³³S in the s1/2–d3/2 shell model with a surface delta force, spin 1/2

³³S is modelled as two protons and three neutrons outside an inert ²⁸Si core, in the finite basis of the orbits 1s1/2 and 0d3/2 at ε = 0 and 1.3 MeV. They interact only through the surface delta force −4πA δ(Ω₁₂), with all radial integrals set to 1 and A = 0.5 MeV. Bound E, the lowest of the 14 levels with spin I = 1/2.

After allowing for any numerical error, bounds are rounded outwards (lower ones down, upper ones up). Gaps come from the printed numbers, and each set of other percentages is rounded to sum to 100%, counting any unlisted rest.

Diagonal elements of the interaction V, in MeV:
s1/2–s1/2, J = 0, 1: −0.50, −0.50
s1/2–d3/2, J = 1, 2: −1.00, −0.60 (T = 0) and 0, −0.40 (T = 1)
d3/2–d3/2, J = 0…3: −1.00, −0.60, −0.20, −0.60
Between J = 0 pairs in s1/2, d3/2, V ≈ [−0.50, −0.71; −0.71, −1.00].

Average over all determinants of protons (s1/2)², neutrons (s1/2)² (d3/2)¹. Pair counts times means of the unrounded V, isospin 0 then 1, are 3·(−0.500) + 3·(−0.500) for s1/2–s1/2 and 1·(−0.750) + 3·(−0.250) for s1/2–d3/2. With Σε = 1.3, this centroid, taken without regard to spin, is −3.20.

H is the sum over 10 pairs of V + (ε₁ + ε₂)/4, whose lowest eigenvalues, with their (J, T), are at least −1.137 (0, 1), −1.089 (1, 0), −0.530 (1, 0) and −0.276 (2, 0). So E ≥ 10·(−1.137) ≥ −11.37. By Sasaki's bound one pair state holds at most (5 − 1)/2 = 2 pairs, so filling the multiplets gives E ≥ 6·(−1.137) + 4·(−1.089) ≥ −11.18.

Minimizing ⟨H⟩ over two-body density matrices that obey necessary conditions gives a lower bound. Coupled to good angular momentum, the matrix has 15 entries, with ⟨I²⟩ = 3/4 and ⟨T²⟩ ≥ 3/4. D, Q and G require ⟨O†O⟩ ≥ 0 for O = aa, a†a† and a†a, and T1 and T2 require ⟨O†O + OO†⟩ ≥ 0 for a†a†a† and a†a†a, in blocks labelled by the rank and isospin of O. Where a row's optimum clearly violates a block not yet imposed, one is named.
conditions | blocks, largest size | E ≥ | gap | violated eigenvalue | time
D | 6, 3 | −7.87 | 281% | G(1, 0): −1.5 | 10 ms
DQ | 12, 3 | −7.67 | 268% | G(1, 0): −1.2 | 10 ms
DG | 14, 4 | −4.97 | 88% | T1(1/2, 1/2): −0.066 | 30 ms
DQG | 20, 4 | −4.97 | 88% | T1(1/2, 1/2): −0.066 | 40 ms
+T1 | 27, 5 | −4.74 | 73% | T2(1/2, 1/2): −0.025 | 50 ms
+T2 | 36, 17 | −4.67 | 68% | – | 90 ms
From above, diagonalization (62 states, 20 ms) gives −3.65. So −4.67 ≤ E ≤ −3.65 MeV, with the lower bound from the +T2 row, whose own certificate isn't printed. Gaps to that upper bound are shares of 1.50 MeV, the depth of V's lowest eigenvalue.

In the trial state, the DQG certificate's squares make up its gap of 1.32 MeV (G 89%, D 11%). Of its 8 G blocks, these matter most. Listed, from unrounded values, are the lowest eigenvalue at the DQ optimum, the MeV lost if the block is dropped, its squares' value in the trial state, and the main transitions in its leading square.
block | eigenvalue | loss | value | transitions
(1, 0) | −1.24 | 1.3 | 0.52 | 72% d3/2→s1/2, 18% s1/2→s1/2, 9% s1/2→d3/2
(1, 1) | −0.26 | 0.21 | 0.44 | 60% d3/2→s1/2, 24% d3/2→d3/2, 10% s1/2→d3/2
(2, 0) | −0.56 | 0.14 | 0.21 | 77% d3/2→s1/2, 20% s1/2→d3/2

The orbits' occupations (uncertified), and the number of pairs in the fullest J = 0 isotriplet:
optimum | s1/2 | d3/2 | pairs
DQ | 2.37 | 2.63 | 6.00
DQG | 3.10 | 1.90 | 2.56
+T1 | 3.33 | 1.67 | 2.47
+T2 | 3.30 | 1.70 | 2.34
diagonalization | 2.58 | 2.42 | 1.34

With ⟨H⟩ ≤ −3.65 added, the last rung proves that the lowest state has, on average, 2.04 to 3.74 nucleons in s1/2 and 1.26 to 2.96 in d3/2. So s1/2 holds at least 0.26 fewer than the 4 of simple filling.